Gap of a deformed AKLT model on a decorated dice lattice

Put a spin 3/2 on each vertex of degree 3 and a spin 3 on each vertex of degree 6 of the dice lattice (the hubs), and 4 spins 1 along each edge. Ω is the valence-bond state with one spin-½ singlet on each bond, and with its amplitudes multiplied by √6/3 for each spin 1 in the state Sᶻ = 0. H sums, over neighbouring pairs, the projector on their states that never occur in Ω, which is its unique ground state. Bound the gap Δ on all large tori.

All bounds and ranges are rounded outwards (lower limits down, upper ones up). The percentage width comes from the printed bounds.

A star is a hub with ℓ sites on each leg. Its zero-energy states are labelled by a free spin ½ at the end of each leg. Their Gram matrix is the hub's symmetrizer, with each site multiplying its leg's σᶻ by −1/2 and σˣ, σʸ by −1/4. Normalized to mean 1, it has the eigenvalues
degree 3, ℓ = 1: 7/8 (×4), 1 (×2), 5/4 (×2)
degree 3, ℓ = 2: 125/128 (×4), 63/64 (×2), 17/16 (×2)
degree 6, ℓ = 1: 1215/1792 (×5), 6681/8960 (×9), 3699/4480 (×18), 5813/4480 (×10), 1455/896 (×2), 1093/448 (×2), and others in between
degree 6, ℓ = 2: 0.9322 (×5), 0.9373 (×9), 0.9474 (×5), 1.097 (×10), 1.114 (×2), 1.324 (×2), and others in between

Neighbouring stars share 2ℓ − 4 sites. Let δ be the cosine of the least nonzero angle between their zero-energy spaces, which such Gram matrices determine. The projectors P on the stars' excited states obey {P,P′} ≥ −δ(tP + P′/t) for any t > 0, and other pairs commute. So ΣP has a gap of at least 1 − (3√2)δ:
ℓ | shared sites b | (1/2)ᵇ, for comparison | δ ≤ | 1 − (3√2)δ ≥ | seconds, including any work on the star's gap below
3 | 2 | 0.250 | 0.25 | −0.061 | 0.4
4 | 4 | 0.0625 | 0.0625 | 0.734 | 3

The star with ℓ = 1 can be diagonalized. Its lowest sectors:
degree | Sᶻ | states | zero modes | next level ≥
3 | 1/2 | 22 | 3 | 0.3736
3 | 3/2 | 17 | 1 | 0.2985
3 | 5/2 | 10 | 0 | 0.1873
3 | 7/2 | 4 | 0 | 0.9999
6 | 0 | 673 | 20 | 0.1217
6 | 1 | 644 | 15 | 0.1074
6 | 2 | 560 | 6 | 0.0758
6 | 3 | 435 | 1 | 0.0444
6 | 4 | 294 | 0 | 0.022
6 | 5 | 168 | 0 | 0.1966
Longer legs are glued on one at a time, each sharing one site with the star. Parts with gaps e and e′, whose zero-energy spaces meet at cosine d, have a joint gap of at least [e + e′ − √((e − e′)² + 4ee′d²)]/2. A star's terms add up to at least eP, and no bond lies in more than two stars, so H ≥ (e/2)ΣP.
For ℓ = 4, a leg has e′ ≥ 0.3873. At degree 3 the steps have d ≤ 0.512, 0.497, 0.498 and leave e ≥ 0.116, 0.0798, 0.0566. At degree 6 the steps have d ≤ 0.544, 0.533, 0.52, 0.512, 0.5, 0.498 and leave e ≥ 0.0152, 0.0107, 0.00774, 0.00568, 0.00424, 0.00317. So Δ ≥ 0.00317 × 0.734/2 ≥ 0.00116.

Upper bound. Act on Ω with Σ(−1)ⁱuᵢOᵢ over the spins 1 of one edge, which by symmetry gives a state orthogonal to it. On that edge and its two hubs, Ω is an unknown mixture within 18 zero-energy states, so the trial energy lies between the extreme eigenvalues of a problem of that size:
O | u | trial energy
Sᶻ | 1, 1, 1, 1 | 0.212 to 0.309
Sᶻ | 4, 4, 3, 5 | 0.205 to 0.308
S⁺ | 1, 1, 1, 1 | 0.488 to 0.568
S⁺ | 3, 3, 2, 5 | 0.478 to 0.577

So the model is gapped, with 0.00116 ≤ Δ ≤ 0.308, a width of 99.6% of the upper bound.